Ising model on the rectangular lattice: how to share the energy among clusters

The infinite rectangular lattice consists of the integer points (x, y), with metric R² = x² + 2y². Each site has a spin σ = ±1, and H = Σ J σᵢσⱼ − Σ h σᵢ, counting each pair once, with couplings labelled by symmetry class.

class | R² | example | pairs per site
1 | 1 | (0,0) to (1,0) | 1
2 | 2 | (0,0) to (0,1) | 1

Bound the ground-state energy per site, E₀, for (J₁, J₂, h) = (2, −1, 3), (8, 2, 13) and (−20, 13, 18).

With spatial averages M = ⟨σ⟩ and C = ⟨σᵢσⱼ⟩, the energy per site is E = J₁C₁ + J₂C₂ − hM. If a cluster's energy ε averages to E over its symmetry images, then E₀ ≥ min ε. Equal shares divide each coefficient by the number of such terms in the cluster. Optimized shares, from a linear program, move weight between terms that are congruent under the lattice's symmetries. Consistent marginals also allow differences of congruent products that are not in H, which average to zero too. Every bound is checked exactly on all states. The clusters need not be nested, and a site's letter also stands for its value.

sites | cluster | terms in M, C₁, C₂ | states up to symmetry
4 | a (0,0), b (1,0), c (0,1), d (1,1) | 4, 2, 2 | 7
6 | a (0,0), b (1,0), c (2,0), d (0,1), e (1,1), f (2,1) | 6, 4, 3 | 24
8 | a (0,−1), b (1,−1), c (0,0), d (1,0), e (0,1), f (1,1), g (0,2), k (1,2) | 8, 4, 6 | 76
10 | a (0,−1), b (1,−1), c (0,0), d (1,0), e (0,1), f (1,1), g (0,2), k (1,2), l (0,3), m (1,3) | 10, 5, 8 | 288
12 | a (−2,0), b (−1,0), c (0,0), d (1,0), e (2,0), f (3,0), g (−2,1), k (−1,1), l (0,1), m (1,1), o (2,1), p (3,1) | 12, 10, 6 | 1072

The 4-site cluster can be checked by hand. The table below lists its states up to symmetry, with their sums of the terms in M, C₁, C₂, and their energies.
For (2, −1, 3), equal shares for (M, C₁, C₂) are (−3/4, 1, −1/2), which gives ε₁ ≥ −3.
For (8, 2, 13), equal shares are (−13/4, 4, 1), which gives ε₂ ≥ −10.
For (−20, 13, 18), equal shares are (−9/2, −10, 13/2), which gives ε₃ ≥ −33.

abcd | sums of its terms | 4ε₁ | 4ε₂ | 2ε₃
++++ | 4, 2, 2 | −8 | −12 | −50
+++− | 2, 0, 0 | −6 | −26 | −18
++−− | 0, 2, −2 | 12 | 24 | −66
+−+− | 0, −2, 2 | −12 | −24 | 66
+−−+ | 0, −2, −2 | −4 | −40 | 14
+−−− | −2, 0, 0 | 6 | 26 | 18
−−−− | −4, 2, 2 | 16 | 92 | 22

For (2, −1, 3), take σ = −1 only where x ≡ 0 mod 2 (2-site cell). Its moments (M, C₁, C₂) are (0, −1, 1), so E₀ ≤ −3. The table gives a lowest state of each cluster under equal shares, and its lower bounds. Gaps, in brackets, are relative to the ordering energy (a uniformly random configuration’s energy minus this one’s), 3. Consistent marginals gain nothing over optimized shares on these clusters. An entry “same” repeats the bound to its left.

sites | lowest state | equal | optimized
4 | +−+− | −3 | same
6 | +−++−+ | −4 (33%) | −3
8 | +−+−+−+− | −3 | same
10 | +−+−+−+−+− | −3 | same
12 | ++−+−+++−+−+ | −16/5 (6.7%) | −3

So E₀ = −3. On 6 sites equal shares pick +−++−+, which, averaged over the cluster's symmetries, gives ⟨b⟩ = −1 but ⟨a⟩ = 1, although these are congruent.

For (8, 2, 13), take σ = −1 only where x + y ≡ 0 mod 2 (2-site cell). Its moments are (0, −1, −1), so E₀ ≤ −10. Gaps, in brackets, are relative to the ordering energy, 10. Consistent marginals gain nothing over optimized shares on these clusters.

sites | lowest state | equal | optimized
4 | +−−+ | −10 | same
6 | +−++−+ | −31/3 (3.3%) | −10
8 | +−−++−−+ | −10 | same
10 | +−−++−−++− | −10 | same
12 | +−+−+−−+−+−+ | −10 | same

So E₀ = −10.

For (−20, 13, 18), take σ = −1 only where y ≡ 0 mod 2 (2-site cell). Its moments are (0, 1, −1), so E₀ ≤ −33. Gaps, in brackets, are relative to the ordering energy, 33. Consistent marginals gain nothing over optimized shares on these clusters.

sites | lowest state | equal | optimized
4 | ++−− | −33 | same
6 | +++−−− | −33 | same
8 | ++++−−++ | −100/3 (1.0%) | −33
10 | ++−−++−−++ | −183/5 (11%) | −33
12 | ++++++−−−−−− | −33 | same

So E₀ = −33. On 8 sites equal shares pick ++++−−++, which gives ⟨c⟩ = 0 but ⟨a⟩ = 1.

The linear programs for the two largest clusters took 0.2 s on 10 sites and 1 s on 12 sites.